Bosons with frustrated hopping on the face-centred cubic lattice at filling 1/3

Each site of the infinite face-centred cubic lattice holds any number of bosons, n = b†b. A site has 12 neighbours.
H = Σ_⟨ij⟩ K_ij + Σ u_i, with K_ij = b_i†b_j + h.c. and u = 6n(n − 1).
Bound e, the lowest energy per site at mean density ⟨n⟩ = 1/3.

Bounds and percentage ranges are rounded outwards (lower ends down, upper ends up). Gaps and other percentages come from the printed numbers.

Anderson's bound writes H as a sum of overlapping cluster Hamiltonians h, each at least its lowest level. A chemical potential handles the density: replacing u by v = u + 12n shifts e by 4. Each h conserves N = Σ n, so small N can be diagonalized (levels at or near the minimum are rounded down, to certified floors). For the tail of large N, h is bounded by a sum of one-site floors, since ±K_ij ≤ n_i + n_j.
A bond has h = K₁₂ + (1/12)(v₁ + v₂). On |0, 2⟩, |1, 1⟩, |2, 0⟩ it is [3, √2, 0; √2, 2, √2; 0, √2, 3]. For N = 0…2 the lowest levels are 0, −0.0001, 0.438. For whole n the floor is 0.5n² − 0.5n ≥ 0 on each end, so h ≥ 0 for all N. So e ≥ −4 + 6 × (−0.0001) ≥ −4.001.

Trial states bound e from above. The best Gutzwiller product of one-site states that was found has probabilities P(0), P(1), … ≈ 0.676, 0.314, 0.010, <0.001, … with |⟨b⟩| = 0.54; its phases are optimized over a 2-site cell. From its unrounded amplitudes, on-site energy 0.116 and hopping −1.164 give e ≤ −1.048. Products of clusters of 2 sites, holding 1/12 of the bonds, give −1.055. Those of 3 and 1 sites, holding 1/8 of the bonds, give −1.057. Those of 4 sites, holding 1/4 of the bonds, give −1.064.

In the table, a cluster's bonds first have equal weights within a class, each with its share of its ends. Then each u, n and bond gets its own weight. The chemical potential is optimized for every entry. Sectors up to the listed N are certified one by one. A 4-clique is four mutually bonded sites, and also counts as two triangles on one bond. Gaps from the reweighted bounds to −1.064 are relative to T = 1.17, the size of the hopping energy in the cluster product.
clusters | sites | N ≤ | states in the largest sector | e ≥ (equal) | e ≥ (reweighted) | gap | seconds
bonds | 2 | 24 | 25 | −4.001 | −4.001 | 251% | 0.09
pairs of adjacent bonds | 3 | 4 | 15 | −4.001 | −4.001 | 251% | 0.04
triangles | 3 | 6 | 28 | −2.001 | −2.001 | 80% | 0.08
4-cliques | 4 | 10 | 286 | −1.334 | −1.334 | 23% | 0.3
two triangles on one bond | 4, 4, 4 | 10 | 286 | −2.219 | −1.334 | 23% | 1

At the optimum the 4-site cluster has N = 0, 1 and 2 with weights 0.09, 0.48 and 0.43, and P(n) ≈ 0.667, 0.333, <0.001, …, against 0.675, 0.316, 0.009, <0.001, … in the cluster product. Thus −1.334 ≤ e ≤ −1.064, and the Gutzwiller bound is too high by 1.3% to 25% of T.

With the hopping scaled by s, using reweighted 4-cliques:
s | e ≥ | Gutzwiller e ≤ | its largest |⟨b⟩|
1/4 | −0.334 | −0.234 | 0.50
1/2 | −0.667 | −0.489 | 0.51
3/4 | −1.001 | −0.762 | 0.53
5/4 | −1.667 | −1.343 | 0.55
3/2 | −2.001 | −1.645 | 0.55
2 | −2.667 | −2.265 | 0.56
As e is concave in s, the true hopping energy at s = 1 is at least (−2.667 + 1.064)/1 = −1.603 and at most (−1.064 + 0.334)/0.75 < −0.973.